Stability against breakup of charges (−1, −3, +2, +2) of masses (5, 5, 1, 1)

Four point charges move in continuous three-dimensional space, with H = Σ pᵢ²/2mᵢ + Σᵢ<ⱼ qᵢqⱼ/rᵢⱼ and ħ = 1. Particles 1 to 4 have charges −1, −3, +2, +2 and masses 5, 5, 1, 1. E is the bottom of the spectrum, at zero total momentum, with identical particles symmetric in space. Labels such as 13 name groups of particles. Is there a bound state, and by how much?

All bounds are rounded outwards (lower ones down, upper ones up). Percentages come from the printed numbers and, except the first trial function's, are rounded down.

By the HVZ theorem the continuum starts at the lowest breakup into two fragments. A trial energy proves binding only against lower bounds on those. A fragment with no attraction counts as 0, and a pair with attraction −g/r and ν = 1/mᵢ + 1/mⱼ has −g²/(2ν). Triples are bounded below by a verified local energy (Barta) or by their pairs. Upper bounds come from Gaussians or from their own breakups. Rounded outwards:
13, 14: g = 2, ν = 1.2, energy [−1.6667, −1.6666]
23, 24: g = 6, ν = 1.2, energy −15
123, 124: [−15.0237, −15.0000], not shown to be below its pair 23
134: [−1.6692, −1.6666], not shown to be below its pair 13
234: [−19.4548, −19.4020], at least 29% below its pair 23

The breakups, up to symmetry, are:
fragments | their charges | energy
234 + 1 | +1, −1 | [−19.4548, −19.4020]
13 + 24 | +1, −1 | [−16.6667, −16.6666]
123 + 4 | −2, +2 | [−15.0237, −15.0000]
134 + 2 | +3, −3 | [−1.6692, −1.6666]
12 + 34 | −4, +4 | 0
The lowest is 234 + 1. If the lowest breakup has oppositely charged fragments, their 1/r tail binds them. Here every breakup is of that type. So the system is bound whatever a trial function gives.

A first trial function is exp(−Σ aᵢⱼrᵢⱼ²), with a₁₃ = a₁₄ = 0.19, a₂₃ = a₂₄ = 4.1 and the rest zero. Its kinetic energy is (3/2)Σaν ≈ (3/2)(2 × 0.19 × 1.2 + 2 × 4.1 × 1.2) ≈ 15.44. Each ⟨1/r⟩ is √(8/(πΩ)), where Ω is the pair's resistance in a network of conductances aᵢⱼ: Ω₁₂ = 2.754, Ω₁₃ = Ω₁₄ = 2.748, Ω₂₃ = Ω₂₄ = 0.2385, Ω₃₄ = 0.4662. The potential energy is 3 × 0.9616 − 4 × 0.9626 − 12 × 3.268 + 4 × 2.337 ≈ −30.83. The total, about −15.39, is 21% short of −19.4548.

Sums of such Gaussians, symmetrized and with every aᵢⱼ locally optimized as a random search adds terms, under a growing cap on their widths, give in ball arithmetic the upper bounds U. Margins are relative, and rounded down.
Gaussians | U | margin below −19.4548 | below −19.4020 (no proof) | seconds
1 | −17.63 | −9.38% | −9.14% | 0.02
3 | −19.75 | 1.51% | 1.79% | 0.08
8 | −20.16 | 3.62% | 3.90% | 0.3
20 | −20.2961 | 4.32% | 4.60% | 1
60 | −20.3223 | 4.45% | 4.74% | 2.9
200 | −20.3240 | 4.46% | 4.75% | 14

U first passes −19.4548 with three Gaussians. The system is bound, by at least 0.869. A separate splitting of H into triples gives E ≥ −21.220, so the binding energy is at most 1.82.

In the last trial state (⟨1/r⟩ is rounded so as to raise the energy, and ⟨r⟩ is uncertified):
pairs | qᵢqⱼ | ⟨1/r⟩ | ⟨r⟩ | ⟨r⟩ of the pair alone
12 | +3 | 1.4010 | 0.895 | –
13, 14 | −2 | 1.4826 | 0.919 | 0.900
23, 24 | −6 | 3.9647 | 0.406 | 0.300
34 | +4 | 2.1641 | 0.613 | –